N-representability conditions along a potential curve: starting from one C–C σ bond and one C–H σ bond of the molecule CCN1CC1=N

We compare three geometries.
A. The molecule C₄H₈N₂ (SMILES CCN1CC1=N, with its heavy atoms numbered from the left). Bond lengths in Å: C1–C2 1.53; C2–H11 1.09.
B. The molecule C₄H₈N₂, with its C2–H11 bond stretched from 1.09 to 1.85 Å. Bond lengths in Å: C1–C2 1.53.
C. The molecule C₄H₈N₂, with its C2–H11 bond stretched from 1.09 to 2.75 Å. Bond lengths in Å: C1–C2 1.53.

We keep 4 electrons in 4 atom-centred combinations of RHF/6-31G* orbitals, and freeze the other 42. They are 1 = sp(C1→C2), 2 = sp(C2→C1), 3 = sp(C2→H11), 4 = s(H11). At C, 3 = p(C2→H11).

H = Σ h_pq E_pq + ½ Σ (pq|rs)(E_pq E_rs − δ_qr E_ps), where E_pq = a_p†a_q + b_p†b_q, and a and b annihilate up and down electrons. Our bounds are for this finite model, defined by these rounded integrals, with h_pq = h_qp, (pq|rs) = (qp|rs) = (rs|pq) and all others zero. Repulsion integrals under 3 were replaced by their mean field. All energies are in millihartree. H leaves out the nuclear repulsion and the frozen electrons' energy, which change with the geometry, so only the gaps can be compared between geometries. Each integral is given at A/B/C.
h11 = −1571/−1490/−1421, h22 = −1933/−1784/−1678, h33 = −1948/−1655/−1454, h44 = −1513/−1268/−1043, h12 = −464/−472/−469, h13 = −53/−3/41, h14 = −39/−11/−3, h23 = −142/−111/−85, h24 = −50/−9/7, h34 = −417/−117/−28
(11|11) = 781/780/779, (11|22) = 493/497/496, (11|33) = 367/352/346, (11|44) = 259/207/164, (22|22) = 806/820/822, (22|33) = 647/595/571, (22|44) = 372/268/198, (33|33) = 810/666/590, (33|44) = 496/334/231, (44|44) = 809/653/576
(12|12) = 15/15/15, (13|13) = 4/4/4, (23|23) = 64/58/58, (24|24) = 6/0/0, (34|34) = 15/9/6
(11|12) = 22/20/18, (11|13) = −18/−24/−24, (11|14) = −6/−8/−6, (11|23) = 20/0/−9, (11|24) = 13/4/0, (11|34) = −7/−9/−11, (22|12) = 23/26/26, (22|13) = 4/0/−3, (22|14) = −3/−3/0, (22|23) = 25/8/−3, (22|24) = 20/3/−3, (22|34) = −22/−26/−25, (33|12) = −6/0/0, (33|13) = 17/14/11, (33|23) = 29/28/19, (33|24) = 6/0/0, (33|34) = 5/−13/−16, (44|13) = 12/8/5, (44|14) = 0/4/4, (44|23) = 23/20/13, (44|24) = −21/−5/0, (44|34) = 27/−3/−8
(12|13) = 0/0/−3, (12|23) = 5/0/0, (13|23) = −3/0/0, (23|24) = −6/−6/−5, (23|34) = 7/4/0, (24|34) = −3/0/0

We want one set of conditions that bounds the energy E of the lowest singlet well at all three geometries. Which are needed where? The variational 2-RDM (two-electron reduced density matrix) lower bound, or bootstrap, is a semidefinite program. Its unknowns are the one- and two-body moments (expectation values), and it minimizes ⟨H⟩ under conditions that the true state meets. The moments that it finds, the minimizer, need not be those of any state. They can be taken real, and averaged over spin rotations. We start with the sum rules ⟨N⟩ = 4, ⟨E_pq N⟩ = 4⟨E_pq⟩ and ⟨S²⟩ = 0, and with ⟨O†O⟩ ≥ 0 for every O that removes two electrons (the P condition), adds two (Q) or moves one (G). At each step we try further conditions, going on to larger ones, up to a limit, if none gains much. We shortlist them by their results, and from that list keep the cheapest that lowers the largest gap at least half as much as the best.

For orbital 1, say, α1 = a1†a1, β1 = b1†b1, α1′ = 1 − α1, n1 = E11, q1 = n1 − 1, S1 is its spin, and s1 projects on single occupation. Numbers are computed in floating point unless they are called proved. Proved bounds are rounded outwards. Unproved energies and gains can be off by 1 in their last digit, as we round them so that they add up. Working uses the printed numbers, an expectation value given without working uses the unrounded moments, and a 0 may be a small number rounded.

The upper bounds come from trial states. Their main configurations are given as the number of electrons in each orbital, with their weights rounded down.
At A, the lowest singlet eigenvector is at −5812.397, with 1111 34.0%, 1120 14.9%, 0211 12.2%, 2011 12.0%, 1102 9.2%, 2020 6.0%.
At B, the lowest singlet eigenvector is at −4908.577, with 1111 41.9%, 0211 15.2%, 2011 14.7%, 1102 9.3%, 1120 6.5%, 0202 4.3%.
At C, the lowest singlet eigenvector is at −4422.223, with 1111 49.5%, 0211 17.8%, 2011 17.4%, 1102 5.7%, 0202 2.8%, 1120 2.1%.

Step 1. P, Q and G leave gaps of 0.834, 1.240 and 1.590.

We look at A. We show a few of the moments, rounded, in units of 10⁻⁴. We mostly pick ones that differ a lot from the trial state's, or that a test below depends on.
moment | meaning | trial state | minimizer
S1·S3 | spin correlation of sp(C1→C2) and sp(C2→H11) | −94 | −110
S1·S4 | spin correlation of sp(C1→C2) and s(H11) | 90 | 110
S2·S3 | spin correlation of sp(C2→C1) and sp(C2→H11) | 89 | 110
S2·S4 | spin correlation of sp(C2→C1) and s(H11) | −94 | −110
E32² | a pair from sp(C2→C1) to sp(C2→H11) | −65 | −110
E23E43 | electrons from sp(C2→H11) to sp(C2→C1) and from sp(C2→H11) to s(H11) | 23 | −17
E41E32 | electrons from sp(C1→C2) to s(H11) and from sp(C2→C1) to sp(C2→H11) | 82 | 147
Against the trial state, the minimizer changes the terms of H that move no electrons by −1.58. Among the others, it saves most on moving a pair from sp(C2→C1) to sp(C2→H11) (−0.29).

To find the numbered tests, we scan thousands of simple inequalities at the minimizer, and pick a few that it breaks, favouring short ones with a large estimated gain.

Erdahl's T1 condition is ⟨O†O + OO†⟩ ≥ 0 for any sum O of products of three annihilators. The three-body terms cancel.
(1) This tests the amplitude for moving two electrons from sp(C1→C2) and sp(C2→C1) to sp(C2→H11) and s(H11) with the T1 operators u = b2a3a4, v = a1a2b2 and w = a2b3a4, writing (u,v) for ⟨u†v + vu†⟩.
(u,u) = ⟨β2α3α4 + β2′α3′α4′⟩ = ⟨1 − β2 − α3 − α4 + β2α3 + β2α4 + α3α4⟩ = 10000 − 4996 − 5487 − 4513 + 2646 + 2350 + 1 = 1
(v,v) = ⟨α1α2β2 + α1′α2′β2′⟩ = ⟨1 − α1 − α2 − β2 + α1α2 + α1β2 + α2β2⟩ = 10000 − 5004 − 4996 − 4996 + 0 + 2923 + 2073 = 0
(w,w) = ⟨α2β3α4 + α2′β3′α4′⟩ = ⟨1 − α2 − β3 − α4 + α2β3 + α2α4 + β3α4⟩ = 10000 − 4996 − 5487 − 4513 + 2646 + 2277 + 2931 = 2858
(u,v) = ⟨a3†a4†a2a1⟩ = 0
(u,w) = ⟨−a2†b3†b2a3⟩ = 73
(v,w) = ⟨a4†b3†b2a1⟩ = 74
For O = 20u + 13v − w, (O,O) = 400(1) + 169(0) + 2858 + 520(0) − 40(73) − 26(74) = −1586, which is impossible. The trial state gives 1475.

We look at B.
moment | meaning | trial state | minimizer
S1·S2 | spin correlation of sp(C1→C2) and sp(C2→C1) | −4335 | −4361
S1·S4 | spin correlation of sp(C1→C2) and s(H11) | 108 | 188
S2·S3 | spin correlation of sp(C2→C1) and sp(C2→H11) | 127 | 205
E32² | a pair from sp(C2→C1) to sp(C2→H11) | −31 | −61
E32E42 | electrons from sp(C2→C1) to sp(C2→H11) and from sp(C2→C1) to s(H11) | 35 | 192
Against the trial state, the minimizer changes the terms of H that move no electrons by −2.54. Among the others, it saves most on moving two electrons from sp(C2→C1) to sp(C2→H11) and s(H11) (−0.19), then a pair from sp(C2→C1) to sp(C2→H11) (−0.17).

(2) This tests the amplitude for moving two electrons from sp(C1→C2) and sp(C2→H11) to s(H11) with the T1 operators u = a1a2b3, v = a1b2a3 and w = a2a4b4.
(u,u) = ⟨α1α2β3 + α1′α2′β3′⟩ = ⟨1 − α1 − α2 − β3 + α1α2 + α1β3 + α2β3⟩ = 2
(v,v) = ⟨α1β2α3 + α1′β2′α3′⟩ = ⟨1 − α1 − β2 − α3 + α1β2 + α1α3 + β2α3⟩ = 2771
(w,w) = ⟨α2α4β4 + α2′α4′β4′⟩ = ⟨1 − α2 − α4 − β4 + α2α4 + α2β4 + α4β4⟩ = 1515
(u,v) = ⟨−a2†b3†b2a3⟩ = 137
(u,w) = ⟨−a4†b4†b3a1⟩ = 74
(v,w) = 0
For O = 20u − v − w, (O,O) = 400(2) + 2771 + 1515 − 40(137) − 40(74) + 2(0) = −3354, which is impossible. The trial state gives 996. Mixing in 3354/4350 ≈ 77% of the trial state would repair it, so alone it can close at most that much of the gap.

We look at C.
moment | meaning | trial state | minimizer
S1·S2 | spin correlation of sp(C1→C2) and sp(C2→C1) | −4301 | −4340
S1·S4 | spin correlation of sp(C1→C2) and s(H11) | 112 | 223
S2·S3 | spin correlation of sp(C2→C1) and p(C2→H11) | 167 | 280
E32² | a pair from sp(C2→C1) to p(C2→H11) | −9 | −38
E32E42 | electrons from sp(C2→C1) to p(C2→H11) and from sp(C2→C1) to s(H11) | 63 | 305
Against the trial state, the minimizer changes the terms of H that move no electrons by −3.09. Among the others, it saves most on moving two electrons from sp(C2→C1) to p(C2→H11) and s(H11) (−0.24), then a pair from sp(C2→C1) to p(C2→H11) (−0.17).

(3) This tests the spins and occupations of sp(C1→C2), sp(C2→C1) and p(C2→H11) with the T1 operators u = a1a2b3, v = b1a2a3 and w = a2a3b3.
(u,u) = ⟨α1α2β3 + α1′α2′β3′⟩ = ⟨1 − α1 − α2 − β3 + α1α2 + α1β3 + α2β3⟩ = 2
(v,v) = ⟨β1α2α3 + β1′α2′α3′⟩ = ⟨1 − β1 − α2 − α3 + β1α2 + β1α3 + α2α3⟩ = 3082
(w,w) = ⟨α2α3β3 + α2′α3′β3′⟩ = ⟨1 − α2 − α3 − β3 + α2α3 + α2β3 + α3β3⟩ = 623
(u,v) = ⟨−a1†b3†b1a3⟩ = −189
(u,w) = ⟨a3†a1 − a3†a1α2 − a3†a1β3⟩ = 30
(v,w) = ⟨−b3†b1 + b3†b1α2 + b3†b1α3⟩ = 169
For O = 17u + v − w, (O,O) = 289(2) + 3082 + 623 + 34(−189) − 34(30) − 2(169) = −3501, which is impossible. The trial state gives 718.

T2 is like T1, but for products of a creator followed by two annihilators. Braces limit O to some orbitals. Doublet or quartet limits O to that spin. We can ask that a few orbitals have a positive reduced density matrix, with only the electron numbers and spins that the other orbitals can complete. Its higher moments are new unknowns, shared with any other condition on those orbitals.
A condition's cost is its number of Lagrange multipliers: one for an equation or inequality, and r(r + 1)/2 for each spin block with r rows, which makes 424 for P, Q and G. Its gain is the rise in the bound when we add it and solve again.
To search for good orbitals for a type of condition, we estimate the gains of many choices at one geometry, solve with up to three of the most promising, and list the best at that geometry. Other candidates may just take the orbitals of a numbered test. In all we solve with 13 conditions, and list 7.
condition | cost | gain at A | gain at B | gain at C | largest gap
(2) alone | 1 | 0.000 | 0.322 | 0.535 | 1.055
quartet T2 on {1,2} | 3 | 0.000 | 0.000 | 0.000 | 1.590
T1 on {1,2} | 3 | 0.000 | 0.000 | 0.000 | 1.590
(2) with any coefficients | 6 | 0.165 | 0.370 | 0.604 | 0.986
(3) with any coefficients | 6 | 0.135 | 0.345 | 0.600 | 0.990
density matrix of {1,2} | 15 | 0.000 | 0.000 | 0.000 | 1.590
(1) for every choice of orbitals | 24 | 0.200 | 0.000 | 0.000 | 1.590
We keep (2) alone, and the gaps become 0.834, 0.918 and 1.055.

Step 2. The largest gap is at C.
moment | meaning | trial state | minimizer
q2q3 | excess electrons in sp(C2→C1) times excess electrons in p(C2→H11) | −234 | −259
S1·S3 | spin correlation of sp(C1→C2) and p(C2→H11) | −182 | −238
S1·S4 | spin correlation of sp(C1→C2) and s(H11) | 112 | 168
S2·S3 | spin correlation of sp(C2→C1) and p(C2→H11) | 167 | 218
E32 | an electron from sp(C2→C1) to p(C2→H11) | 890 | 926

(4) This tests the amplitude for moving an electron from sp(C2→C1) to s(H11) with the T1 operators u = a1a2b3, v = a1b2a3 and w = a1b3a4.
(u,u) = ⟨α1α2β3 + α1′α2′β3′⟩ = ⟨1 − α1 − α2 − β3 + α1α2 + α1β3 + α2β3⟩ = 13
(v,v) = ⟨α1β2α3 + α1′β2′α3′⟩ = ⟨1 − α1 − β2 − α3 + α1β2 + α1α3 + β2α3⟩ = 2730
(w,w) = ⟨α1β3α4 + α1′β3′α4′⟩ = ⟨1 − α1 − β3 − α4 + α1β3 + α1α4 + β3α4⟩ = 4388
(u,v) = ⟨−a2†b3†b2a3⟩ = 145
(u,w) = ⟨a4†a2 − a4†a2α1 − a4†a2β3⟩ = −196
(v,w) = ⟨a4†b3†b2a3⟩ = 196
For O = 20u − v + w, (O,O) = 400(13) + 2730 + 4388 − 40(145) + 40(−196) − 2(196) = −1714, which is impossible. The trial state gives 886.

Three sets in braces give the orbitals for each of O's three factors.
We solve with 15 conditions, and list 6.
condition | cost | gain at A | gain at B | gain at C | largest gap
quartet T2 on {1,2} | 3 | 0.000 | 0.000 | 0.000 | 1.055
T1 on {1,2} | 3 | 0.000 | 0.000 | 0.000 | 1.055
density matrix of {1,2} | 15 | 0.000 | 0.000 | 0.002 | 1.053
(4) for every choice of orbitals | 24 | 0.000 | 0.000 | 0.119 | 0.936
T1 on {1,2,3} | 37 | 0.207 | 0.208 | 0.407 | 0.710
T2 on {3,4}†{1}{2,3} | 46 | 0.064 | 0.000 | 0.031 | 1.024
We keep T1 on {1,2,3}, and the gaps become 0.627, 0.710 and 0.648.

Step 3. The largest gap is at B.
moment | meaning | trial state | minimizer
q2q3 | excess electrons in sp(C2→C1) times excess electrons in sp(C2→H11) | −269 | −295
S1·S3 | spin correlation of sp(C1→C2) and sp(C2→H11) | −137 | −166
S1·S4 | spin correlation of sp(C1→C2) and s(H11) | 108 | 138
S2·S3 | spin correlation of sp(C2→C1) and sp(C2→H11) | 127 | 156
E32² | a pair from sp(C2→C1) to sp(C2→H11) | −31 | −83

(5) This tests the amplitude for moving an electron from sp(C2→C1) to s(H11) with the T1 operators u = a1a2b3, v = b1a3a4 and w = a1b2a3.
(u,u) = ⟨α1α2β3 + α1′α2′β3′⟩ = ⟨1 − α1 − α2 − β3 + α1α2 + α1β3 + α2β3⟩ = 6
(v,v) = ⟨β1α3α4 + β1′α3′α4′⟩ = ⟨1 − β1 − α3 − α4 + β1α3 + β1α4 + α3α4⟩ = 19
(w,w) = ⟨α1β2α3 + α1′β2′α3′⟩ = ⟨1 − α1 − β2 − α3 + α1β2 + α1α3 + β2α3⟩ = 2791
(u,v) = 0
(u,w) = ⟨−a2†b3†b2a3⟩ = 104
(v,w) = ⟨a4†b1†b2a1⟩ = −175
For O = 13u − 9v − w, (O,O) = 169(6) + 81(19) + 2791 − 234(0) − 26(104) + 18(−175) = −510, which is impossible. The trial state gives 280.

We solve with 7 conditions, and list 4.
condition | cost | gain at A | gain at B | gain at C | largest gap
(5) for every choice of orbitals | 24 | 0.000 | 0.081 | 0.000 | 0.648
T1 on {2,3,4} | 37 | 0.165 | 0.032 | 0.022 | 0.678
T1 on {1,2,4} | 37 | 0.075 | 0.078 | 0.069 | 0.632
quartet T2 on {1,2,4} | 45 | 0.228 | 0.258 | 0.219 | 0.452
We keep quartet T2 on {1,2,4}, and the gaps become 0.399, 0.452 and 0.429.

Step 4. The largest gap is at B. The unit is now 10⁻⁵.
moment | meaning | trial state | minimizer
s3 | sp(C2→H11) singly occupied | 71970 | 72018
S1·S3 | spin correlation of sp(C1→C2) and sp(C2→H11) | −1373 | −1510
S1·S4 | spin correlation of sp(C1→C2) and s(H11) | 1083 | 1231
E31² | a pair from sp(C1→C2) to sp(C2→H11) | −525 | −794
E32² | a pair from sp(C2→C1) to sp(C2→H11) | −314 | −663

(6) This tests the amplitude for moving an electron from sp(C2→C1) to s(H11) with the T1 operators u = a3b3a4, v = a1b1a2 and w = a2a3b3.
(u,u) = ⟨α3β3α4 + α3′β3′α4′⟩ = ⟨1 − α3 − β3 − α4 + α3β3 + α3α4 + β3α4⟩ = 195
(v,v) = ⟨α1β1α2 + α1′β1′α2′⟩ = ⟨1 − α1 − β1 − α2 + α1β1 + α1α2 + β1α2⟩ = 83
(w,w) = ⟨α2α3β3 + α2′α3′β3′⟩ = ⟨1 − α2 − α3 − β3 + α2α3 + α2β3 + α3β3⟩ = 12521
(u,v) = 0
(u,w) = ⟨−a4†a2 + a4†a2α3 + a4†a2β3⟩ = −1490
(v,w) = ⟨a3†b3†b1a1⟩ = −397
For O = 15u + 9v + 2w, (O,O) = 225(195) + 81(83) + 4(12521) + 270(0) + 60(−1490) + 36(−397) = −3010, which is impossible. The trial state gives 3643.

T2′ extends T2 by letting each of its two squares add its own single annihilators, on any of the same orbitals, to O.
We solve with 27 conditions, and list 11.
condition | cost | gain at A | gain at B | gain at C | largest gap
quartet T2 on {1,2} | 3 | 0.000 | 0.000 | 0.000 | 0.452
T1 on {1,2} | 3 | 0.000 | 0.000 | 0.000 | 0.452
density matrix of {1,2} | 15 | 0.000 | 0.000 | 0.000 | 0.452
(6) for every choice of orbitals | 24 | 0.000 | 0.011 | 0.000 | 0.441
T1 on {1,2,4} | 37 | 0.077 | 0.031 | 0.010 | 0.421
T1 on {1,3}{1,3}{2,4} | 39 | 0.184 | 0.057 | 0.010 | 0.419
quartet T2 on {1,2,3} | 45 | 0.070 | 0.060 | 0.064 | 0.392
T2′ on {1,2} | 81 | 0.000 | 0.000 | 0.000 | 0.452
T2 on {1,3}†{1,2}{2,4} | 126 | 0.050 | 0.049 | 0.004 | 0.425
all of T1 | 220 | 0.374 | 0.396 | 0.374 | 0.056
T2 on {2,3}†{1,2}{1,2,3,4} | 355 | 0.182 | 0.116 | 0.055 | 0.374
We keep all of T1, and the gaps become 0.025, 0.056 and 0.055.

The non-parallelity error, the largest gap less the smallest, has gone from 0.756 to 0.031. For comparison, P, Q and G would leave 0.000, 0.000 and 0.000 with all of T2′ at a cost of 2928.

For the conditions that we kept, the Lagrange multipliers write H as a constant plus terms with nonnegative expectation values (a sum-of-squares certificate, too long to print). Rounding them and the trial states, checking in exact arithmetic and rounding the result outwards proves −5812.423 ≤ E(A) ≤ −5812.396, −4908.633 ≤ E(B) ≤ −4908.577 and −4422.278 ≤ E(C) ≤ −4422.222.
Evaluating the certificate in the trial state shows where the remaining gap at B is, rounded so as to add up: 0.003 in P, 0.023 in Q, 0.025 in G and 0.005 in all of T1. The other conditions have under 0.001 each.